Antiferromagnetic spin-1 bosons on the diamond lattice at filling 1

Each site of the infinite diamond lattice holds any number of spin-1 bosons, with Cartesian components a, b, c, total number n and total spin S. A site has 4 neighbours.
H = −Σ_⟨ij⟩ K_ij + Σ u_i, with K_ij = a_i†a_j + b_i†b_j + c_i†c_j + h.c. and u = 4n(n − 1) + 0.4(S² − 2n).
Bound e, the lowest energy per site at mean density ⟨n⟩ = 1.

Bounds and percentage ranges are rounded outwards (lower ends down, upper ends up). Gaps and other percentages come from the printed numbers.

Anderson's bound writes H as a sum of overlapping cluster Hamiltonians h, each at least its lowest level. Single bonds need no chemical potential here. Each h conserves N = Σ n, so small N can be diagonalized (levels at or near the minimum are rounded down, to certified floors). For the tail of large N, h is bounded by a sum of one-site floors, since ±K_ij ≤ n_i + n_j, and S² ≥ 0 gives u ≥ −4.8n + 4n².
A bond has h = −K₁₂ + ¼(u₁ + u₂). For N = 0…3 the lowest levels are 0, −1, −1.3541, −0.639. For whole n the floor is n² − 2.2n ≥ n − 2.4 on each end, so h ≥ N − 4.8, which is at least −0.8 from N = 4 on. So e ≥ 2 × (−1.3541) ≥ −2.709.

Trial states bound e from above. The best Gutzwiller product of one-site states that was found has probabilities P(0), P(1), … ≈ 0.200, 0.613, 0.176, 0.011, <0.001, … with a condensate amplitude of 0.89. From its unrounded amplitudes, on-site energy 1.6387 and hopping −3.1776 give e ≤ −1.538. Products of clusters of 2 sites, holding 1/4 of the bonds, give −1.562.

In the table, a cluster's bonds first have equal weights within a class, each with its share of its ends. Then each u, n and bond gets its own weight. The chemical potential is optimized for every entry. Sectors up to the listed N are certified one by one, on symmetric states, which hold the lowest level by Perron–Frobenius. A star is all the bonds at one site. Gaps from the reweighted bounds to −1.562 are relative to T = 3.18, the size of the hopping energy in the cluster product.
clusters | sites | N ≤ | states in the largest sector | e ≥ (equal) | e ≥ (reweighted) | gap | seconds
bonds | 2 | 11 | 2184 | −2.709 | −2.709 | 36% | 0.1
pairs of adjacent bonds | 3 | 7 | 3312 | −2.248 | −2.226 | 21% | 0.2
stars | 5 | 10 | 110685 | −1.953 | −1.941 | 12% | 18

Once averaged over the lattice's symmetries, a state has the same ⟨n⟩, ⟨u⟩ and ⟨K⟩ throughout each class, and reweighting exploits that. The optimum of the equally weighted stars has these uncertified averages:
part | averages | its best share of the class's u or K
α: 1 site of degree 4 | ⟨n⟩ = 1.00, ⟨u⟩ = 1.51 | 0.59
β: 4 sites of degree 1 | ⟨n⟩ = 1.00, ⟨u⟩ = 1.27 | 0.41
4 bonds α–β | ⟨K⟩ = 1.67 | 1.00
After reweighting, ⟨u⟩ = 1.41 on sites and ⟨K⟩ = 1.68 on bonds. Leaving the weights of n or of u unoptimized gives −1.947 or −1.953. With all weights free, also making equivalent sites agree on every P(n) up to n = 4 adds nothing visible. At the reweighted optimum (−1.941) the 5-site cluster has N = 5, and P(n) ≈ 0.183, 0.641, 0.169, 0.007, <0.001, … on a site of degree 4, against 0.198, 0.616, 0.175, 0.011, <0.001, … in the cluster product. Thus −1.941 ≤ e ≤ −1.562, and the Gutzwiller bound is too high by 0.75% to 13% of T.

With the hopping scaled by s, using reweighted pairs of adjacent bonds:
s | e ≥ | Gutzwiller e ≤
1/4 | −0.164 | 0.000
1/2 | −0.666 | −0.187
3/4 | −1.392 | −0.787
5/4 | −3.116 | −2.362
3/2 | −4.037 | −3.228
2 | −5.930 | −5.034
As e is concave in s, the true hopping energy at s = 1 is at least (−5.93 + 1.562)/1 = −4.368 and at most (−1.562 + 0.164)/0.75 = −1.864.